A Coulomb centre in an anisotropic trap

(a) A particle in three dimensions has H = p₁² + (4/9)p₂² + (9/4)p₃² − 2/r + 4z², with ħ = 1 and momenta p₁, p₂, p₃ along x, y, z. Enclose its lowest energy E₀.
(b) As in (a), with H = p₁² + (4/9)p₂² + 4p₃² − 2/r + 4z².

Bounds are rounded outwards (lower ones down, upper ones up). Gaps and percentages come from the rounded numbers as printed.

(a) Split the coefficient of pᵢ² as sᵢ² + tᵢ². Expanding Σ‖(sᵢ∂ᵢ + κxᵢ/r)ψ‖² ≥ 0 gives Σsᵢ²pᵢ² ≥ (κ/r)Σsᵢ(1 − xᵢ²/r²) − κ², and the last sum is at least that of the two smallest sᵢ, so κ can be set to cancel the Coulomb term. The rest of each kinetic term goes to the trap, as t²p² + w²x² ≥ tw.

All of the kinetic energy: s = (1, 2/3, 3/2) needs κ = 2/(2/3 + 1) = 6/5, so E₀ ≥ −36/25 = −1.44.

One share for all axes: s = (4/5, 8/15, 6/5) leaves t = (3/5, 2/5, 9/10), and needs κ = 2/(8/15 + 4/5) = 3/2, so E₀ ≥ −9/4 + 9/5 = −9/20 = −0.45.

A share for each axis: s = (1, 2/3, 9/10) leaves t = (0, 0, 6/5), and needs κ = 2/(2/3 + 9/10) = 60/47, so E₀ ≥ −3600/2209 + 12/5 = 8508/11045 > 0.77.

A radial state sees the averages over the axes, (133/108)(−∇² + V) with V = 144r²/133 − 216/(133r); call the bracket's lowest level ε. Take ψ = (1 + 9r/4)φ with φ = e^(−9r/4), so that ψ′/φ = −81r/16. Averaging over the normalized φ², ⟨rⁿ⁺¹⟩/⟨rⁿ⟩ = 2(n + 3)/9, so ⟨1/r⟩ = 9/4, ⟨r⟩ = 2/3, ⟨r²⟩ = 16/27, ⟨r³⟩ = 160/243 and ⟨r⁴⟩ = 640/729. Then
  norm = ⟨81r²/16 + 9r/2 + 1⟩ = 3 + 3 + 1 = 7
  kinetic = ⟨6561r²/256⟩ = 243/16
  potential = ⟨729r⁴/133 + 648r³/133 + 144r²/133 − 2187r/266 − 972/133 − 216/(133r)⟩ = 640/133 + 1280/399 + 256/399 − 729/133 − 972/133 − 486/133 = −1035/133
and ε ≤ (243/16 − 1035/133)/7 = 15759/14896 < 1.06. Hence, from the unrounded value, E₀ ≤ (133/108)ε ≤ 1751/1344 < 1.31.

So 0.77 ≤ E₀ ≤ 1.31, a gap of 20% of the kinetic energy (2.74). Numerically (uncertified) E₀ ≈ 1.130. On the same scale the lower bounds −1.44, −0.45 and 0.77 miss it by 94%, 58% and 13%, and the upper by 6.6%.

(b) All of the kinetic energy: s = (1, 2/3, 2) needs κ = 2/(2/3 + 1) = 6/5, so E₀ ≥ −36/25 = −1.44.

One share for all axes: s = (4/5, 8/15, 8/5) leaves t = (3/5, 2/5, 6/5), and needs κ = 2/(8/15 + 4/5) = 3/2, so E₀ ≥ −9/4 + 12/5 = 3/20 = 0.15.

A share for each axis: s = (1, 2/3, 6/5) leaves t = (0, 0, 8/5), and needs κ = 2/(2/3 + 1) = 6/5, so E₀ ≥ −36/25 + 16/5 = 44/25 = 1.76.

A radial state sees the averages over the axes, (49/27)(−∇² + V) with V = 36r²/49 − 54/(49r); call the bracket's lowest level ε. The state ψ = e^(−a²r²/2) has ⟨rⁿ⁺²⟩/⟨rⁿ⟩ = (n + 3)/(2a²) and ⟨r⟩ = 2/(√π·a), and kinetic energy 3a²/2. So ⟨−∇² + V⟩ = 3a²/2 + 54/(49a²) − 108a/(49√π), which has a minimum near a = 1.05, and a = 1 gives ε ≤ 3/2 + 54/49 − 108/(49√π) < 1.36. Hence, from the unrounded value, E₀ ≤ (49/27)ε ≤ 85/18 − 4/√π < 2.47.

So 1.76 ≤ E₀ ≤ 2.47, a gap of 23% of the kinetic energy (3.10). Numerically (uncertified) E₀ ≈ 2.285. On the same scale the lower bounds −1.44, 0.15 and 1.76 miss it by 120%, 69% and 17%, and the upper by 6.0%.